11 repelling beads joined by 10 springs into a tree

Classical beads a to k move in three dimensions. Each of the springs ab, bc, cd, ck, de, ef, eg, eh, ei, ej has the energy r²/2, and each of the 55 pairs of beads adds 1/r, r being their distance. Springs can cross. Enclose the lowest energy E₀.

Bounds are rounded outwards (lower ones down, upper ones up), the best c down, and energies in other dimensions up. Unless stated otherwise, gaps come from the printed bounds, and shares of the gap are rounded so that they add up.

For any w > 0, 1/r ≥ m(w) − wr²/2 with m = (3/2)w^(1/3), and equality at w = 1/r³. Giving each pair a weight w leaves Σ m(w) plus a quadratic form in the positions, with the matrix Ω = L − L(w), where L is the springs' graph Laplacian and L(w) that of the weights. So Ω ⪰ 0 proves E₀ ≥ Σ m(w).

Equal weights. The degrees are 1, 2, 3, 2, 6, 1, 1, 1, 1, 1, 1, and det(λ − L) = λ(λ − 1)⁴(λ⁶ − 16λ⁵ + 90λ⁴ − 222λ³ + 243λ² − 102λ + 11). Its lowest nonzero root, 0.1612, must cover the eigenvalue 11w of L(w), so w = 0.01465 (rounded down) and E₀ ≥ 20.18.

Paths. There are 10, 20, 9, 11, 5 pairs at graph distances D = 1, 2, 3, 4, 5. Try w = c/D³. By Cauchy–Schwarz a pair's r² is at most D times the sum of r² along a shortest path, so it loads each spring there by c/D², shared equally among such paths. The loads, divided by c, are
de: 1 + 6/4 + 7/9 + 11/16 + 5/25 = 4.1653
cd: 1 + 3/4 + 8/9 + 11/16 + 5/25 = 3.5264
bc: 1 + 3/4 + 3/9 + 6/16 + 5/25 = 2.6583
ef eg eh ei ej: 1 + 5/4 + 1/9 + 2/16 + 1/25 = 2.5261
ck: 1 + 2/4 + 2/9 + 5/16 = 2.0347
ab: 1 + 1/4 + 2/9 + 1/16 + 5/25 = 1.7347
Loads up to 1 keep Ω ⪰ 0, so c ≈ 0.2401. The unrounded c gives m ≈ 0.9323, 0.4661, 0.3108, 0.2331, 0.1865 and E₀ ≥ 24.93. Testing Ω directly allows c = 0.3409, for 28.03.

Free weights. E is convex in the Gram matrix of the beads, so its minimum in 10 dimensions is easy to find, and its unrounded distances give the best w, here rounded down.
pairs | D | r | w | m | r in 3D
ab | 1 | 1.174 | 0.617 | 1.2770 | 1.17
bc | 1 | 1.437 | 0.337 | 1.0438 | 1.44
cd | 1 | 1.645 | 0.224 | 0.9110 | 1.65
ck | 1 | 1.216 | 0.556 | 1.2334 | 1.22
de | 1 | 1.865 | 0.154 | 0.8040 | 1.89
ef eg eh ei ej | 1 | 1.394 | 0.369 | 1.0759 | 1.38–1.45
ac | 2 | 2.609 | 0.0562 | 0.5746 | 2.61
bd | 2 | 2.939 | 0.0393 | 0.5100 | 2.95
bk | 2 | 1.973 | 0.13 | 0.7599 | 1.96
ce | 2 | 3.510 | 0.0231 | 0.4272 | 3.54
df dg dh di dj | 2 | 2.654 | 0.0535 | 0.5652 | 2.47–3.34
dk | 2 | 2.480 | 0.0655 | 0.6047 | 2.49
fg fh fi fj gh gi gj hi hj ij | 2 | 2.094 | 0.108 | 0.7143 | 1.88–2.75
ad | 3 | 4.084 | 0.0146 | 0.3666 | 4.10
ak | 3 | 2.956 | 0.0387 | 0.5074 | 2.94
be | 3 | 4.763 | 0.00925 | 0.3149 | 4.80
cf cg ch ci cj | 3 | 4.161 | 0.0138 | 0.3598 | 3.96–4.99
ek | 3 | 4.234 | 0.0131 | 0.3536 | 4.27
ae | 4 | 5.874 | 0.00493 | 0.2553 | 5.91
bf bg bh bi bj | 4 | 5.358 | 0.00649 | 0.2798 | 5.00–6.23
fk gk hk ik jk | 4 | 4.840 | 0.00882 | 0.3099 | 4.41–5.69
af ag ah ai aj | 5 | 6.435 | 0.00375 | 0.2330 | 6.01–7.33
Ω has the diagonal 0.25, 0.835, 1.735, 1.235, 3.951, 0.113, 0.113, 0.113, 0.113, 0.113, 0.153, and exact elimination finds only the positive pivots 0.250, 0.248, 0.379, 0.154, 0.298, 0.004, 0.004, 0.003, 0.002, 0.0004. So E₀ ≥ 31.20. Weights of 14 digits (0.01 s) give 31.23, and with the best of 150 descents in 3D,
31.23 ≤ E₀ ≤ 31.50.

Relative to the upper bound, the gap is 36% with equal weights, 21% with paths, 11% with the best c and 0.86% with free weights. The relaxed optimum spans 6 dimensions (numerically), with Σx² = 60.2, 3.11, 2.19, 2.19, 2.19, 2.19 along its principal axes. The trial has Σx² = 62.2, 6.82, 3.79. Of the gap, from unrounded values, 0.1% is the quadratic form Ω, and the tangents lose 99.9%, led by the rows of fg (64.4%), df (16.8%) and cf (6.4%). The best energies found in 1D (37.17) and in 2D (32.24) obey the same bound.